Bounds on ground-state correlations in the two-orbital Hubbard model on the square lattice at n = 2

Spin-½ electrons move on an infinite two-dimensional lattice. Each site i also has a second orbital, labelled i′. The bond vectors, in the lattice basis, are (1,0), (0,1). Each site has four bonds.

  H = Σ_bonds [−t T_ij − t′ T_i′j′] + Σ_sites [(U/2) q_i² + (U₂/2) q_i′² + U′ q_i q_i′],

with T_ij = Σ_σ (c†_iσ c_jσ + h.c.) and q_i = n_i − 1. Here t = 1, t′ = 0.5, U = 4, U₂ = 4 and U′ = 4. There are n = 2 electrons per site, and e is the ground-state energy per site. What can be proved about ⟨q(00) q(00′)⟩ and ⟨q(00)²⟩ and about other local means, in any ground state averaged over the translations and point symmetries of H? Sites are named by position, so 10 is the site at (1,0).

Bounds and proved ranges are rounded outwards (lower ends down, upper ends up), and a tiny safety margin can shift even round values. Percentages and ratios come from the printed numbers.

Averaging also over spin rotations and the particle–hole symmetry changes none of the means bounded here. The state's expectation values (moments) have the given density, and obey four more kinds of constraint. Minimizing and maximizing a mean over all symmetric moments that do so is a semidefinite program, whose dual certifies the range.

Positivity: ⟨O†O⟩ ≥ 0 for every O on one bond, and for all linear combinations of the following. Operators are taken from windows: those of radius 0 and 1, counted in bonds, around the sites 00 01 hold 2 and 8 sites. The largest supplies c_i; on-site c†cc. That of radius 0 supplies S_i; {n_i, n_i², S_i S_i′, c†_i c_i′}; c_i c_i; c†_i c_j; c_i c_j; q_i c_j; S_i c_j; c†_i c_j c_j; S_i S_j; S_i b_j. Here a pair i, j is a bond; b_iσ = (2n_i,−σ − 1)c_iσ; S is the spin. Adjoints and all spin components are included, and an index may be primed. These involve 734 moments and give e ≥ −1.903.

Energy: a ground state lies below every trial state. Uncorrelated sites, filled at random so as to minimize just the on-site terms, have energy 0. A Hartree–Fock state in a doubled cell (local spins up to 0.45 per orbital, hardly any net spin) gives e ≤ −1.029. Separate strips holding 4/5 of the bonds, in matrix-product states of bond dimension 50, give e ≤ −0.768. So the moments' energy is held below −1.029.

Stationarity: ⟨[H, O]⟩ = 0 for every number-conserving O. A search among O of low degree gave eleven independent equations with no new moments, raising the bound to −1.900.

Stability: the state is a ground state of H − μN for some chemical potential μ, so ⟨O†[H − μN, O]⟩ ≥ 0. This is imposed for linear combinations of one-site operators from the window of radius 0. Particle–hole symmetry allows μ = 0, so they may add or remove particles. For Hermitian O it is the sum rule ⟨[O, [H, O]]⟩ ≥ 0:
  O = q(00′) gives 2⟨T(00′,01′)⟩ ≥ 0;
  O = q(00) gives 4⟨T(00,01)⟩ ≥ 0.

The table has the proved ranges as constraints are added, and then as some are weakened again.
constraints | ⟨q(00) q(00′)⟩ | ⟨q(00)²⟩ | seconds
single bonds and energy | −0.972 to 0.403 | 0.000 to 0.999 | 1
positivity and energy | −0.883 to 0.103 | 0.031 to 0.945 | 4
+ stationarity | −0.862 to 0.102 | 0.050 to 0.923 | 3
+ stability | −0.862 to 0.052 | 0.050 to 0.923 | 4
no energy ceiling | −1.000 to 0.052 | 0.000 to 1.000 | 4
no energy ceiling and no stability | −1.000 to 1.000 | 0.000 to 1.000 | 3
For ⟨q(00) q(00′)⟩, stationarity narrows the range by 2.2%, and stability then narrows it by 5.2%. With no ceiling it is 1.2 times as wide, and there stability cuts 47% of the range. For ⟨q(00)²⟩, stationarity narrows the range by 4.5%. With no ceiling it is 1.1 times as wide.

With all constraints, and P_ij = c†_i↑ c†_i↓ c_j↓ c_j↑ + h.c., the proved ranges are these, beside uncertified values.
mean | bonds apart | proved range | best trial state
⟨q(00)²⟩ | 0 | 0.050 to 0.923 | 0.261
⟨q(00′)²⟩ | 0 | 0.000 to 0.978 | 0.101
⟨T(00,01)⟩ | 1 | 0.318 to 0.997 | 0.660
⟨T(00′,01′)⟩ | 1 | −0.001 to 0.990 | 0.436
⟨S(00)·S(00′)⟩ | 0 | −0.600 to 0.219 | −0.154
⟨S(00)·S(01)⟩ | 1 | −0.576 to 0.156 | −0.160
⟨S(00′)·S(01′)⟩ | 1 | −0.671 to 0.250 | −0.217
⟨q(00) q(00′)⟩ | 0 | −0.862 to 0.052 | 0.000
⟨q(00′) q(01′)⟩ | 1 | −0.960 to 0.738 | −0.024
⟨q(00) q(01)⟩ | 1 | −0.832 to 0.611 | −0.054
⟨P(00,00′)⟩ | 0 | −0.819 to 0.819 | 0.000
⟨P(00′,01′)⟩ | 1 | −0.415 to 0.477 | 0.024
⟨P(00,01)⟩ | 1 | −0.323 to 0.448 | 0.054

The sign of the spin correlation is left open for ⟨S(00)·S(00′)⟩, ⟨S(00)·S(01)⟩ and ⟨S(00′)·S(01′)⟩. The energy itself is known to 85% of the 1.029 gained over the uncorrelated sites: −1.900 ≤ e ≤ −1.029.